The mean radius and mean inverse radius of hydrogen with Debye screening, for l = 0

One particle moves in the 3D continuum with H = −½∇² + V, where V = −exp(−r/3)/r. Its lowest state with angular momentum l = 0 is ψ, with energy E₀. Enclose the mean radius ⟨r⟩ and the mean inverse radius ⟨1/r⟩, using trial functions that are exp(−κr) times a polynomial of n terms. Bounds are rounded outwards. Widths are taken from the printed bounds; other table entries, intermediate steps and diagnostics use unrounded values.

The bound τ is rounded up, except where it multiplies another number. The table's energies E are rounded up too.

The exponential is at most 1, so V ≥ −1/r, and the second l = 0 level is at least that Coulomb problem's, β = −1/8.

Take the radial trial function φ = (1 + r/50)g, with g = exp(−r). Averages over the density g²r² are [rᵏ exp(−μr)] = 4(k + 2)!/(2 + μ)^(k + 3). Hφ = hg, with h = 49/(50r) − 23/50 − r/100 + (−1/r − 1/50) exp(−r/3). The squared norm is 1 + 3/50 + 3/2500 = 2653/2500, while [(1 + r/50)h] ≈ 49/50 − 1101/2500 − 18/625 − 3/5000 − 36/49 − 216/8575 − 0.0003238651 ≈ −0.250007 and [h²] ≈ 0.0595929. So E ≈ −0.23559, which before rounding leaves the variance σ² ≈ 0.00065388. By Temple and Eckart, φ's angle to ψ has tan θ ≤ τ = σ/(β − E) = 0.025571/0.11059 ≈ 0.23123.

A small angle alone does not bound an unbounded A. But expanding ⟨ψ|A|φ⟩ about either state shows that their means differ by at most τ(Δ + Δ_ψ), where Δ and Δ_ψ are the standard deviations of A in φ and ψ. For A = r, φ has ⟨A⟩ = 8115/5306 ≈ 1.529 and ⟨A²⟩ = 16545/5306, so Δ = 0.8827. The gap limits ψ's spread: Aψ's excited part has the energy ½⟨A′²⟩, so Δ_ψ² ≤ ⟨A′²⟩/(2(β − E)) ≤ 2.127². So ⟨A⟩ ≤ 1.529 + 0.2312×(0.8827 + 2.127) < 2.226. From below, A ≥ 0 is enough (Weinhold): ⟨A⟩ ≥ ⟨ψ|A|φ⟩²/1.529 ≥ (1.529 − 0.2312×0.8827)²/(1.529(1 + τ²)) ≈ 1.090.

For A = 1/r, φ has ⟨A⟩ = 5203/5306 ≈ 0.9806 and ⟨A²⟩ = 5101/2653, so Δ = 0.9804. For l = 0, the kinetic energy T obeys T/2 − 1/r ≥ −1, so T ≤ 2(H + 1), and Hardy's 1/r² ≤ 8T gives Δ_ψ² ≤ 12.23 − ⟨A⟩² ≤ 3.454², with the lower bound found next. So ⟨A⟩ ≤ 0.9806 + 0.2312×(0.9804 + 3.454) ≈ 2.006. From below, A ≥ 0 is enough (Weinhold): ⟨A⟩ ≥ ⟨ψ|A|φ⟩²/0.9806 ≥ (0.9806 − 0.2312×0.9804)²/(0.9806(1 + τ²)) ≈ 0.5501.

Each row takes the round κ with the least τ, in a range set by a numerical estimate of ⟨r⟩, with round coefficients up to n = 2 and Ritz vectors beyond, all evaluated in exact rationals. The times leave out the search:
n | κ | ms | E | σ | τ | ⟨r⟩ in φ | in ψ | ⟨1/r⟩ in φ | in ψ
1 | 1 | 0.4 | −0.234693 | 0.0323 | 0.295 | 1.500 | [0.95, 2.39] | 1.000 | [0.45, 2.32]
2 | 1 | 0.9 | −0.235589 | 0.0256 | 0.232 | 1.529 | [1.09, 2.23] | 0.9806 | [0.55, 2.01]
3 | 1 | 2 | −0.236829 | 0.00140 | 0.0126 | 1.632 | [1.607, 1.671] | 0.9372 | [0.913, 0.992]
4 | no smaller τ found | – | – | – | – | – | – | – | –
6 | 1 | 4 | −0.236832 | 0.000182 | 0.00163 | 1.6328 | [1.6296, 1.6379] | 0.9371 | [0.933, 0.945]
8 | 1 | 7 | −0.236832 | 1.43×10⁻⁵ | 0.000129 | 1.63283 | [1.63258, 1.63323] | 0.93706 | [0.93681, 0.93762]
12 | 1 | 18 | −0.236832 | 1.64×10⁻⁷ | 1.47×10⁻⁶ | 1.6328330 | [1.6328300, 1.6328375] | 0.9370581 | [0.9370552, 0.9370645]

The last intervals are 0.00046% and 0.00099% of their middles wide. Finite differences (uncertified) give ⟨r⟩ = 1.633 and ⟨1/r⟩ = 0.9371, and the rest of the spectrum from 0, so β keeps 47% of the gap. The worked φ's true tan θ is 0.060, against 0.24. For ⟨r⟩, the true Δ_ψ is 0.978, against the last row's bound of 2.12.